Onsager's lower bound for the seaborgium atom

The seaborgium atom has 106 electrons and a fixed nucleus, with H = Σᵢ(−½∇ᵢ² − 106/rᵢ) + W (continuum, nonrelativistic, atomic units), where W sums 1/rᵢⱼ over 5565 pairs. Bound its lowest energy E by replacing W with a one-electron potential.

Bounds are rounded outwards (lower ones down, upper ones up). Gaps and percentages come from the printed numbers.

The Hartree–Fock determinant [Rn] 5f¹⁴ 6d⁵ 7s ⁷S gives E ≤ −35924. Its repulsion, 13403, is a spherical Hartree energy of 13948 less X = 545 for exchange and self-interaction. Dropping W leaves hydrogenic shells with 2, 8, 18, 32 and 46 electrons, so E ≥ −106²(2/2 + 8/8 + 18/18 + 32/32 + 46/50) ≥ −55282.

Smear each electron into a unit cloud ∝ exp(−|x − xᵢ|²/s²). By Newton's theorem two clouds repel by at most 1/rᵢⱼ, and the 106 clouds minus any screening charge σ have positive Coulomb energy, a square that we drop. If σ is a sum of Gaussians with charges q and radii a,

W ≥ Σᵢu(rᵢ) − D,  u(r) = Σq erf(r/√(a² + s²))/r − 1/(√(2π)s),  D = ΣΣqq′/√(π(a² + a′²)).

The electrons are now independent, so E is at least the sum of the 106 lowest levels of −½∇² − 106/r + u, less D. One Gaussian, with q = 77.8, a = 0.2 and s = 0.052, makes u = 77.8 erf(r/√0.042704)/r − 1/(0.052√(2π)) and D = 77.8²/(0.2√(2π)) ≤ 12073.67. Sturm counts bound the levels from below, per electron: 1s² −5201.75, 2s² −999.35, 2p⁶ −995.99, 3s² −261.65, 3p⁶ −255.42, 3d¹⁰ −242.24, 4s² −77.80, 4p⁶ −72.25, 4d¹⁰ −60.27, 5s² −41.08, 4f¹⁴ −39.94, 5p⁶ −38.83, 5d¹⁰ −34.40, 5f¹⁴ −27.87, 6s² −27.59, 6p⁶ −26.49, 6d⁶ −24.35, so E ≥ −26016.86 − 12073.67 ≥ −38091.

Mean radii run from 0.014 to 4.2, so let each electron take, at each r, the allowed s that makes u largest. Each row refits the parameters (the first four rows start from the later ones), and its gap is measured from −35924.

Gaussians in σ | total charge | allowed widths | E ≥ | gap | gap/X | seconds
1 | 77.8 | 0.052 | −38091 | 2167 | 3.98 | 0.6
6 | 104.91 | 0.041 | −37167 | 1243 | 2.28 | 0.8
6 | 104.96 | 0.024, 0.09 | −36706 | 782 | 1.43 | 1
6 | 105.2 | 0.019, 0.05, 0.17 | −36581 | 657 | 1.21 | 1
1 | 76.7 | all | −37701 | 1777 | 3.26 | 0.4
2 | 94.1 | all | −36658 | 734 | 1.35 | 0.5
3 | 101.1 | all | −36486 | 562 | 1.03 | 1
4 | 102.9 | all | −36463 | 539 | 0.989 | 2
5 | 105.2 | all | −36457 | 533 | 0.978 | 2
6 | 106 | all | −36456 | 532 | 0.976 | 2

Of the first row's gap, more Gaussians alone remove 43%, free widths alone 18%, and both 75%.

With the single width 0.041, (q, a) = (0.71, 0.037), (4.2, 0.049), (13.2, 0.082), (34.6, 0.2), (38.1, 0.58), (14.1, 1.6) gives D ≤ 13210.33 and, per electron, the lower bounds 1s² −5105.54, 2s² −934.17, 2p⁶ −922.54, 3s² −248.67, 3p⁶ −238.26, 3d¹⁰ −214.72, 4s² −73.05, 4p⁶ −67.40, 4d¹⁰ −55.58, 4f¹⁴ −37.74, 5s² −23.58, 5p⁶ −21.13, 5d¹⁰ −16.41, 6s² −11.51, 6p⁶ −10.81, 5f¹⁴ −10.55, 7s² −9.91, 7p⁴ −9.85, so E ≥ −23956.26 − 13210.33 ≥ −37167.

The last row's (q, a) = (1.5, 0.013), (4.9, 0.035), (14, 0.085), (32.7, 0.21), (35.9, 0.55), (17, 1.4) gives D ≤ 13963.14 (the unrounded sum of self-energies near 69.0, 274, 920, 2031, 935, 82.4 and cross terms near 222, 276, 263, 110, 20.6, 842, 849, 360, 67.1, 2280, 1019, 191, 2250, 443, 458). At a few radii, with one term for each Gaussian and the smeared electron's self-energy last, adding the terms as rounded:

r | best s | u(r) | screened charge 106 − ru
0.01 | 0.010 | 92 + 148 + 184 + 175 + 74 + 14 − 40 = 647 | 99.5
0.03 | 0.016 | 48 + 119 + 176 + 174 + 74 + 14 − 25 = 580 | 88.6
0.1 | 0.034 | 15.0 + 48.8 + 122.9 + 161.5 + 72.7 + 13.7 − 11.7 = 422.9 | 63.7
0.3 | 0.081 | 5.0 + 16.3 + 46.7 + 102.5 + 66.4 + 13.5 − 4.9 = 245.5 | 32.4
1 | 0.29 | 1.50 + 4.90 + 14.00 + 32.70 + 35.08 + 11.52 − 1.38 = 98.32 | 7.7
3 | 1.1 | 0.50 + 1.63 + 4.67 + 10.90 + 11.96 + 5.57 − 0.36 = 34.87 | 1.4
10 | 4.1 | 0.150 + 0.490 + 1.399 + 3.268 + 3.588 + 1.698 − 0.097 = 10.496 | 1.0

Its lowest levels, beside those of the bare nucleus:

subshell | electrons | −106²/2n² | level ≥ | running sum
1s | 2 | −5618 | −4986.56 | −9973.12
2s | 2 | −1405 | −894.97 | −11763.06
2p | 6 | −1405 | −871.99 | −16995.00
3s | 2 | −624 | −237.93 | −17470.86
3p | 6 | −624 | −225.88 | −18826.14
3d | 10 | −624 | −202.77 | −20853.84
4s | 2 | −351 | −65.16 | −20984.16
4p | 6 | −351 | −59.22 | −21339.48
4d | 10 | −351 | −47.89 | −21818.38
4f | 14 | −351 | −31.93 | −22265.40
5s | 2 | −225 | −15.08 | −22295.56
5p | 6 | −225 | −12.52 | −22370.68
5d | 10 | −225 | −7.87 | −22449.38
6s | 2 | −156 | −2.20 | −22453.78
5f | 14 | −225 | −2.03 | −22482.20
6p | 6 | −156 | −1.41 | −22490.66
6d | 6 | −156 | −0.27 | −22492.28

So E ≥ −22492.28 − 13963.14 ≥ −36456, and the gap of 532 is 1.5% of the upper bound's size and 4.0% of the repulsion. Compared with the determinant, the lowest filling has 1 more in 6d, with 1 fewer in 7s. Deleting each Gaussian in turn, without refitting, costs 66, 359, 1517, 3493, 1399 and 96.

Evaluating each step in the determinant splits the gap (uncertified):

source | first row | last row
smearing | 794 | 229
square: clouds about their mean | 480 | 296
square: that mean minus σ | 740 | 3
the rest: orbital relaxation, mesh and rounding | 153 | 4

The hole energy, u minus the potential of σ, stands in for exchange. Per electron:

orbital | ⟨r⟩ | s there | exchange | hole energy | ratio
1s | 0.014 | 0.011 | −37.5 | −57.4 | 1.5
2s | 0.059 | 0.024 | −15.9 | −27.6 | 1.7
2p | 0.050 | 0.021 | −15.8 | −30.5 | 1.9
3s | 0.15 | 0.046 | −8.39 | −15.1 | 1.8
3p | 0.14 | 0.043 | −8.26 | −16.0 | 1.9
3d | 0.12 | 0.039 | −8.14 | −16.9 | 2.1
4s | 0.30 | 0.081 | −4.60 | −8.43 | 1.8
4p | 0.30 | 0.081 | −4.45 | −8.60 | 1.9
4d | 0.29 | 0.079 | −4.20 | −8.72 | 2.1
4f | 0.27 | 0.074 | −3.84 | −8.79 | 2.3
5s | 0.60 | 0.16 | −2.35 | −4.37 | 1.9
5p | 0.62 | 0.17 | −2.20 | −4.29 | 2.0
5d | 0.67 | 0.18 | −1.90 | −4.00 | 2.1
5f | 0.81 | 0.22 | −1.35 | −3.28 | 2.4
6s | 1.4 | 0.44 | −0.821 | −1.75 | 2.1
6p | 1.5 | 0.48 | −0.675 | −1.55 | 2.3
6d | 2.2 | 0.75 | −0.436 | −1.01 | 2.3
7s | 4.2 | 1.7 | −0.158 | −0.398 | 2.5

Summed over the determinant's electrons, hole energies overshoot exchange by 40, 112, 147, 147, 65, 10 and 0.24 in shells n = 1, 2, 3, 4, 5, 6 and 7. The Thomas–Fermi energy −0.768745 × 106^(7/3) = −40879 is provably too low, and with Scott's term 106²/2 it becomes −35261, which is provably too high. The gap is 2583 times the 7s orbital's binding energy, 0.206, far too coarse for ionization energies.